The three lowest ³D° levels of O⁶⁺, with the repulsion screened at κ = 2

Two electrons move in continuous space around a fixed nucleus of charge 8. In atomic units,
H = p₁²/2 + p₂²/2 − 8/r₁ − 8/r₂ + exp(−2r₁₂)/r₁₂.
The ³D° sector has L = 2, odd parity and antisymmetry in the positions of 1 and 2. It has no s orbitals, so its continuum starts at E∞ = −8, the 2p energy of O⁷⁺. Enclose its lowest levels E₁ ≤ E₂ ≤ E₃, relative to the binding energies Bₖ = E∞ − Eₖ, taking the bound on E₄ from a homotopy.

Bounds and the final ranges are rounded outwards (lower ends down, upper ends up), but Ritz values along the path to the nearest. Gaps, shortfalls and margins come from the printed numbers, unless stated otherwise.

The start. Dropping exp(−2r₁₂)/r₁₂ leaves the hydrogenic H(0), whose lowest ³D° levels are at least −11.556 (2p3d), −10.000 (2p4d), −9.280 (2p5d), −8.889 (2p6d), −8.654 (2p7d), −8.500 (2p8d), −8.396 (2p9d), −8.320 (2p10d), −8.265 (2p11d) and −8.223 (2p12d).

The homotopy. H(t) = H(0) + t × exp(−2r₁₂)/r₁₂ increases with t, so a lower bound on a level holds for all later t. Each step picks a t at which level j is still under the known bound ρ on level j + 1, and bounds level j by Temple's inequality, Eⱼ ≥ ⟨H⟩ − σ²/(ρ − ⟨H⟩), for a function of 170 terms with variance σ². It starts from H(0)'s level 5, and rounds each bound down:
t | known | ⟨H(t)⟩ | σ² | new
1 | E₅ ≥ −8.654 | −8.8784 | 5.79e-6 | E₄ ≥ −8.879
So the index falls from 5 to 4, and that level's Ritz value at t = 1 is −8.878.

The lowest Ritz values along the path, in the homotopy's space of 170 terms:
t | E₁ | E₂ | E₃ | E₄
0 | −11.556 | −10.000 | −9.280 | −8.889
0.25 | −11.527 | −9.990 | −9.275 | −8.886
0.5 | −11.499 | −9.980 | −9.271 | −8.884
0.75 | −11.472 | −9.971 | −9.266 | −8.881
1 | −11.446 | −9.961 | −9.261 | −8.878

Temple and Lehmann. Take the bound on E₄ as ρ = −8.879. No level lies between E₃ and ρ, so (H − E₃)(H + 8.879) ≥ 0. Any ψ with ⟨H⟩ < −8.879 and variance σ² then gives E₃ ≥ ⟨H⟩ − σ²/(−8.879 − ⟨H⟩). Temple's bound uses the third Rayleigh–Ritz function, and Lehmann's the function that maximizes the right-hand side, among
ψ = [Aw₂P(Ω) + Aw₁P(Ω − 2)] exp(−4r₁ − 1.4r₂) + Aw₂P(Ω − 2) exp(−6r₁ − 6r₂) − (1 ↔ 2),
where wⱼ = xⱼ + iyⱼ, A = w₁z₂ − z₁w₂, and each P(n) is any polynomial of degree n in r₁, r₂, r₁₂ (absent for n < 0). The table gives the Ritz upper bound, that function's variance, the two lower bounds, and the gap from Lehmann to Ritz.
Ω | terms | Ritz | σ² | Temple | Lehmann | gap/B₃ | seconds
1 | 4 | −4.5 | 7.10 | – | – | – | 0.07
2 | 12 | −9.232 | 0.0404 | −9.35 | −9.278 | 0.036 | 0.2
3 | 28 | −9.2602 | 0.00590 | −9.276 | −9.2672 | 0.0056 | 0.4
4 | 55 | −9.26135 | 6.10e-4 | −9.2630 | −9.26194 | 4.7e-4 | 0.9
5 | 96 | −9.26137 | 1.19e-4 | −9.26169 | −9.26153 | 1.3e-4 | 2
6 | 154 | −9.261372 | 1.50e-5 | −9.261412 | −9.261394 | 1.7e-5 | 4
Up to Ω = 1 the Ritz value exceeds −8.879, so no lower bound is given. Interval arithmetic certifies −9.261394 ≤ E₃ ≤ −9.261372, and the upper bound gives the scale B₃ ≈ 1.261.

A certificate of 10 terms:
ψ = (1 − 1.14r₂ + 0.000858r₁₂ + 0.336r₂² − 0.0234r₂³) Aw₂ exp(−4r₁ − 1.4r₂) + (0.00779 − 0.00232r₂) Aw₁ exp(−4r₁ − 1.4r₂) + (−0.917r₂ − 0.449r₁ + 0.856r₁₂) Aw₂ exp(−6r₁ − 6r₂) − (1 ↔ 2)
has ⟨H⟩ ≈ −9.259777 and σ² ≈ 0.00393. Subtracting 0.00393/0.380777 gives E₃ ≥ −9.2701, which is 0.0069 B₃ short of the upper bound. Refitting without each term in turn, with unrounded coefficients, multiplies the shortfall by 4.3, 3.4, 1.0, 2.5, 1.6, 1.1, 1.1, 1.3, 1.1, 1.7.

Uncertified moments of three trial functions for E₃, where a cusp is the mean logarithmic slope of ψ/A at contact:
function | Ritz, Ω = 2 | Lehmann, Ω = 2 | Ritz, Ω = 6
⟨r₁⟩ = ⟨r₂⟩ | 2.844 | 2.871 | 2.501
⟨r₁₂⟩ | 5.106 | 5.159 | 4.431
⟨1/r₁₂⟩ | 0.2464 | 0.2348 | 0.3023
cusp in r₁ (Kato's value: −4) | −4.010 | −4.000 | −3.999

Level 2. The lower bound on E₃, rounded down, now serves as ρ = −9.262, with
ψ = [Aw₂P(Ω) + Aw₁P(Ω − 2)] exp(−4r₁ − 2.3r₂) + Aw₂P(Ω − 2) exp(−6r₁ − 6r₂) − (1 ↔ 2).
Ω | terms | Ritz | σ² | Temple | Lehmann | gap/B₂ | seconds
1 | 4 | −9.83 | 0.356 | −10.46 | −10.46 | 0.32 | 0.06
2 | 12 | −9.957 | 0.0237 | −9.992 | −9.970 | 0.0066 | 0.2
3 | 28 | −9.9612 | 0.00219 | −9.9644 | −9.9626 | 7.1e-4 | 0.5
4 | 55 | −9.961347 | 1.86e-4 | −9.96162 | −9.96154 | 9.8e-5 | 0.8
5 | 96 | −9.9613509 | 2.29e-5 | −9.961384 | −9.961375 | 1.2e-5 | 2
6 | 154 | −9.96135128 | 2.26e-6 | −9.9613546 | −9.9613536 | 1.2e-6 | 3
So −9.9613536 ≤ E₂ ≤ −9.96135128, and the upper bound gives the scale B₂ ≈ 1.961.

A certificate of 9 terms:
ψ = (1 − 0.37r₂ + 0.12r₁₂ − 0.11r₂² − 0.00079r₁r₂ − 0.057r₁₂² − 0.052r₂³ − 0.038r₂²r₁₂ + 0.031r₂r₁₂²) Aw₂ exp(−4r₁ − 2.3r₂) − (1 ↔ 2)
has ⟨H⟩ ≈ −9.96085 and σ² ≈ 0.00277. Subtracting 0.00277/0.69885 gives E₂ ≥ −9.9649, which is 0.0018 B₂ short of the upper bound. Refitted without each term in turn, the shortfall grows by factors of 78, 5.2, 4.2, 1.4, 1.0, 2.7, 1.9, 1.6, 1.9.

Where the slack in E₂ is. By quadrature, each range of the larger distance holds these shares of the Ritz function's probability and variance:
max(r₁, r₂) | probability at Ω = 5 | σ² at Ω = 2 | σ² at Ω = 5
below 0.2 | < 0.1% | 2.4% | 0.7%
0.2 to 0.8 | 4.5% | 58.1% | 37.9%
0.8 to 3 | 57.3% | 31.9% | 56.8%
3 to 7 | 38.2% | 7.6% | 4.5%
above 7 | < 0.1% | < 0.1% | 0.1%

Level 1. The lower bound on E₂, rounded down, now serves as ρ = −9.97, with
ψ = [Aw₂P(Ω) + Aw₁P(Ω − 2)] exp(−4r₁ − 3r₂) + Aw₂P(Ω − 2) exp(−6r₁ − 6r₂) − (1 ↔ 2).
Ω | terms | Ritz | σ² | Temple | Lehmann | gap/B₁ | seconds
0 | 1 | −11.348 | 0.397 | −11.64 | −11.64 | 0.085 | 0.04
1 | 4 | −11.4435 | 0.0237 | −11.460 | −11.4534 | 0.0029 | 0.08
2 | 12 | −11.44595 | 0.00221 | −11.4475 | −11.4470 | 3.0e-4 | 0.3
3 | 28 | −11.44601 | 3.694e-4 | −11.44627 | −11.44620 | 5.5e-5 | 0.5
4 | 55 | −11.4460204 | 5.46e-5 | −11.446058 | −11.446047 | 7.7e-6 | 0.9
5 | 96 | −11.4460211 | 6.61e-6 | −11.4460256 | −11.4460244 | 9.6e-7 | 2
So −11.4460244 ≤ E₁ ≤ −11.4460211, and the upper bound gives the scale B₁ ≈ 3.446.

A certificate of 8 terms:
ψ = (1 + 0.373r₂ + 0.211r₁₂ + 0.166r₂² − 0.038r₁r₂ + 0.0377r₁r₁₂ − 0.105r₁₂² + 0.0171r₁₂³) Aw₂ exp(−4r₁ − 3r₂) − (1 ↔ 2)
has ⟨H⟩ ≈ −11.445990 and σ² ≈ 5.50e-4. Subtracting 5.50e-4/1.47599 gives E₁ ≥ −11.44637, which is 1.0e-4 B₁ short of the upper bound. Refitted without each term in turn, the shortfall grows by factors of 610, 19, 16, 8.9, 2.1, 2.2, 6.9, 3.1.

What mattered for E₁. With the space at Ω = 4 restricted in one way at a time, the unrounded bounds lie this far from the unrounded Ritz value at Ω = 5, in units of B₁:
restriction | terms | Ritz above | Lehmann below
full space | 55 | 2.1e-7 | 7.5e-6
without exp(−6r₁ − 6r₂) | 45 | 3.7e-7 | 1.1e-5
no r₁₂ in P | 27 | 2.9e-4 | 0.0028
even powers of r₁₂ in P | 36 | 5.9e-5 | 0.0015
P linear in r₁₂ | 43 | 2.1e-5 | 4.9e-4
P quadratic in r₁₂ | 51 | 1.6e-6 | 5.4e-5
only the factor Aw₂ | 45 | 2.4e-7 | 8.0e-6

What the starting level buys:
start at t = 0 | steps in t | E₄ ≥ | margin over E₃'s upper bound, in B₃
E₄ ≥ −8.889 | none | −8.889 | 0.30
E₅ ≥ −8.654 | 1 | −8.879 | 0.30
E₆ ≥ −8.5 | 1, 1 | −8.879 | 0.30
E₇ ≥ −8.396 | 1, 1, 1 | −8.879 | 0.30
E₈ ≥ −8.32 | 1, 1, 1, 1 | −8.879 | 0.30
E₉ ≥ −8.265 | 1, 1, 1, 1, 1 | −8.879 | 0.30
E₁₀ ≥ −8.223 | 1, 1, 1, 1, 1, 1 | −8.879 | 0.30

What follows. One unit of energy is about 27.211 eV, and the approximate values come from the lower ends. The last 2 columns show how far each lower bound falls short of the best upper one, divided by that level's scale.
k | Bₖ | ≈ Bₖ in eV | H(0) | Lehmann
1 | 3.4460211 to 3.4460244 | 93.8 | 0.032 | 9.6e-7
2 | 1.96135128 to 1.96135360 | 53.4 | 0.020 | 1.2e-6
3 | 1.261372 to 1.261394 | 34.3 | 0.015 | 1.7e-5
The fourth ³D° level is bound by at most 0.88.